Uncertainty principles compared for a Coulomb-plus-linear potential in five dimensions

(a) A particle in five dimensions has H = −∇² + V with V = r/2 − 16/r (ħ²/2m = 1). E₀ is its lowest energy. Find which inequalities for the kinetic energy T bound E₀, and how well.
(b) E₀ is its lowest energy with angular momentum ℓ = 1. The rest is as in (a).
(c) E₀ is its lowest energy with angular momentum ℓ = 2. The rest is as in (a).

Bounds are rounded outwards (lower ones down, upper ones up). Gaps and percentages come from the rounded numbers as printed.

(a) The ground state has no node, so work among radial states. Here ∇²ψ = ψ″ + 4ψ′/r, with weight r⁴.

The radial field r^q has divergence (q + 4)r^(q − 1), so Cauchy–Schwarz gives 4T⟨r^(2q)⟩ ≥ (q + 4)²⟨r^(q − 1)⟩². The power means ⟨r^k⟩^(1/k) grow with k.

Hardy, q = −1. T ≥ (9/4)⟨1/r²⟩, so H ≥ U = r/2 − 16/r + 9/(4r²), and
  r²(U + 453/16) = r³/2 + 453r²/16 − 16r + 9/4 = (r − 1/4)²(r/2 + 9/16) + 28(r − 9/32)² ≥ 0
gives E₀ ≥ −453/16 = −28.3125.

Coulomb, q = 0. With s = 1/⟨1/r⟩, T ≥ 4/s², while ⟨r⟩ ≥ s and ⟨1/r⟩ = 1/s. So ⟨H⟩ ≥ F = s/2 − 16/s + 4/s², and
  s²(F + 79/5) = s³/2 + 79s²/5 − 16s + 4 = (s − 1/2)²(s/2 + 251/16) + (49/80)(s − 5/14)² ≥ 0
gives E₀ ≥ −79/5 = −15.8.

Heisenberg, q = 1. With s = √⟨r²⟩, T ≥ 25/(4s²). But ⟨r⟩ ≤ s and ⟨1/r⟩ ≥ 1/s point the wrong way for r/2 and −16/r, so the minimum of s/2 − 16/s + 25/(4s²), about −9.853, is not shown to be a bound. Numerically it lies above E₀.

Sharing T. A share α holds off the attraction, as αT − 16⟨1/r⟩ ≥ −16/α by q = 0, and the rest uses q = 1/2, with s = ⟨r⟩ and T ≥ 81/(16s²). The best share is near 0.991. For α = 99/100 the rest is at least F = s/2 + 81/(1600s²), and
  s²(F − 11/25) = s³/2 − 11s²/25 + 81/1600 = (1/2)s(s − 3/5)² + (4/25)(s − 9/16)² ≥ 0
gives E₀ ≥ −1600/99 + 11/25 = −38911/2475 > −15.72162.

Upper bound. The mean energy of any trial state is at least E₀. The state ψ = e^(−ar) has ⟨rⁿ⁺¹⟩/⟨rⁿ⟩ = (n + 5)/(2a), and kinetic energy a². So ⟨H⟩ = a² + 5/(4a) − 8a, which has a minimum near a = 4.04, and a = 81/20 gives E₀ ≤ 6561/400 + 25/81 − 162/5 < −15.68885.

So −15.72162 ≤ E₀ ≤ −15.68885, a gap of 0.20% of the kinetic energy (16.3). Numerically (uncertified) E₀ ≈ −15.689286. On the same scale the lower bounds −28.31250, −15.80000 and −15.72162 miss it by 77%, 0.68% and 0.20%, and the upper by 0.0027%.

(b) Writing ψ = rYf(r), with Y a spherical harmonic, makes f a radial function in 7 dimensions, with ∇²f = f″ + 6f′/r and weight r⁶.

The radial field r^q has divergence (q + 6)r^(q − 1), so Cauchy–Schwarz gives 4T⟨r^(2q)⟩ ≥ (q + 6)²⟨r^(q − 1)⟩².

Hardy, q = −1. T ≥ (25/4)⟨1/r²⟩, so H ≥ U = r/2 − 16/r + 25/(4r²), and
  r²(U + 79/8) = r³/2 + 79r²/8 − 16r + 25/4 = (r − 2/3)²(r/2 + 19/24) + (39/4)(r − 7/9)² ≥ 0
gives E₀ ≥ −79/8 = −9.875.

Coulomb, q = 0. With s = 1/⟨1/r⟩, T ≥ 9/s², while ⟨r⟩ ≥ s and ⟨1/r⟩ = 1/s. So ⟨H⟩ ≥ F = s/2 − 16/s + 9/s², and
  s²(F + 105/16) = s³/2 + 105s²/16 − 16s + 9 = (1/2)s(s − 1)² + (121/16)(s − 12/11)² ≥ 0
gives E₀ ≥ −105/16 = −6.5625.

Heisenberg, q = 1. With s = √⟨r²⟩, T ≥ 49/(4s²). But ⟨r⟩ ≤ s and ⟨1/r⟩ ≥ 1/s point the wrong way for r/2 and −16/r, so the minimum of s/2 − 16/s + 49/(4s²), about −4.484, is not shown to be a bound. Numerically it lies above E₀.

Sharing T. A share α holds off the attraction, as αT − 16⟨1/r⟩ ≥ −64/(9α) by q = 0, and the rest uses q = 1/2, with s = ⟨r⟩ and T ≥ 169/(16s²). The best share is near 0.96. For α = 24/25 the rest is at least F = s/2 + 169/(400s²), and
  s²(F − 7/8) = s³/2 − 7s²/8 + 169/400 = (s − 7/6)²(s/2 + 7/24) + 551/21600 ≥ 0
gives E₀ ≥ −200/27 + 7/8 = −1411/216 > −6.5325.

Upper bound. The state f = e^(−ar) has ⟨rⁿ⁺¹⟩/⟨rⁿ⟩ = (n + 7)/(2a), and kinetic energy a². So ⟨H⟩ = a² + 7/(4a) − 16a/3, which has a minimum near a = 2.78, and a = 14/5 gives E₀ ≤ 196/25 + 5/8 − 224/15 = −3881/600 < −6.4683.

So −6.5325 ≤ E₀ ≤ −6.4683, a gap of 0.83% of the kinetic energy (7.72). Numerically (uncertified) E₀ ≈ −6.47051. On the same scale the lower bounds −9.8750, −6.5625 and −6.5325 miss it by 44%, 1.2% and 0.80%, and the upper by 0.029%.

(c) Writing ψ = r²Yf(r), with Y a spherical harmonic, makes f a radial function in 9 dimensions, with ∇²f = f″ + 8f′/r and weight r⁸.

The radial field r^q has divergence (q + 8)r^(q − 1), so Cauchy–Schwarz gives 4T⟨r^(2q)⟩ ≥ (q + 8)²⟨r^(q − 1)⟩².

Hardy, q = −1. T ≥ (49/4)⟨1/r²⟩, so H ≥ U = r/2 − 16/r + 49/(4r²), and
  r²(U + 9/2) = r³/2 + 9r²/2 − 16r + 49/4 = (1/2)r(r − 3/2)² + 6(r − 137/96)² + 47/1536 ≥ 0
gives E₀ ≥ −9/2 = −4.5.

Coulomb, q = 0. With s = 1/⟨1/r⟩, T ≥ 16/s², while ⟨r⟩ ≥ s and ⟨1/r⟩ = 1/s. So ⟨H⟩ ≥ F = s/2 − 16/s + 16/s², and
  s²(F + 49/16) = s³/2 + 49s²/16 − 16s + 16 = (1/2)s(s − 2)² + (81/16)(s − 16/9)² ≥ 0
gives E₀ ≥ −49/16 > −3.063.

Heisenberg, q = 1. With s = √⟨r²⟩, T ≥ 81/(4s²). But ⟨r⟩ ≤ s and ⟨1/r⟩ ≥ 1/s point the wrong way for r/2 and −16/r, so the minimum of s/2 − 16/s + 81/(4s²), about −1.989, is not shown to be a bound. Numerically it lies above E₀.

Sharing T. A share α holds off the attraction, as αT − 16⟨1/r⟩ ≥ −4/α by q = 0, and the rest uses q = 1/2, with s = ⟨r⟩ and T ≥ 289/(16s²). The best share is near 0.90. For α = 9/10 the rest is at least F = s/2 + 289/(160s²), and
  s²(F − 36/25) = s³/2 − 36s²/25 + 289/160 = (1/2)s(s − 2)² + (14/25)(s − 25/14)² + 23/1120 ≥ 0
gives E₀ ≥ −40/9 + 36/25 = −676/225 > −3.005.

Upper bound. Take f = φ = r^(1/4) e^(−19r/8), so that f′/φ = 1/(4r) − 19/8. Averaging over the normalized φ², ⟨rⁿ⁺¹⟩/⟨rⁿ⟩ = 2(2n + 19)/19, so ⟨1/r²⟩ = 361/1020, ⟨1/r⟩ = 19/34 and ⟨r⟩ = 2. Then
  kinetic = ⟨361/64 − 19/(16r) + 1/(16r²)⟩ = 361/64 − 361/544 + 361/16320 = 40793/8160
  potential = ⟨r/2 − 16/r⟩ = 1 − 152/17 = −135/17
and E₀ ≤ 40793/8160 − 135/17 = −24007/8160 < −2.942.

So −3.005 ≤ E₀ ≤ −2.942, a gap of 1.3% of the kinetic energy (4.95). Numerically (uncertified) E₀ ≈ −2.9432. On the same scale the lower bounds −4.500, −3.063 and −3.005 miss it by 31%, 2.4% and 1.2%, and the upper by 0.024%.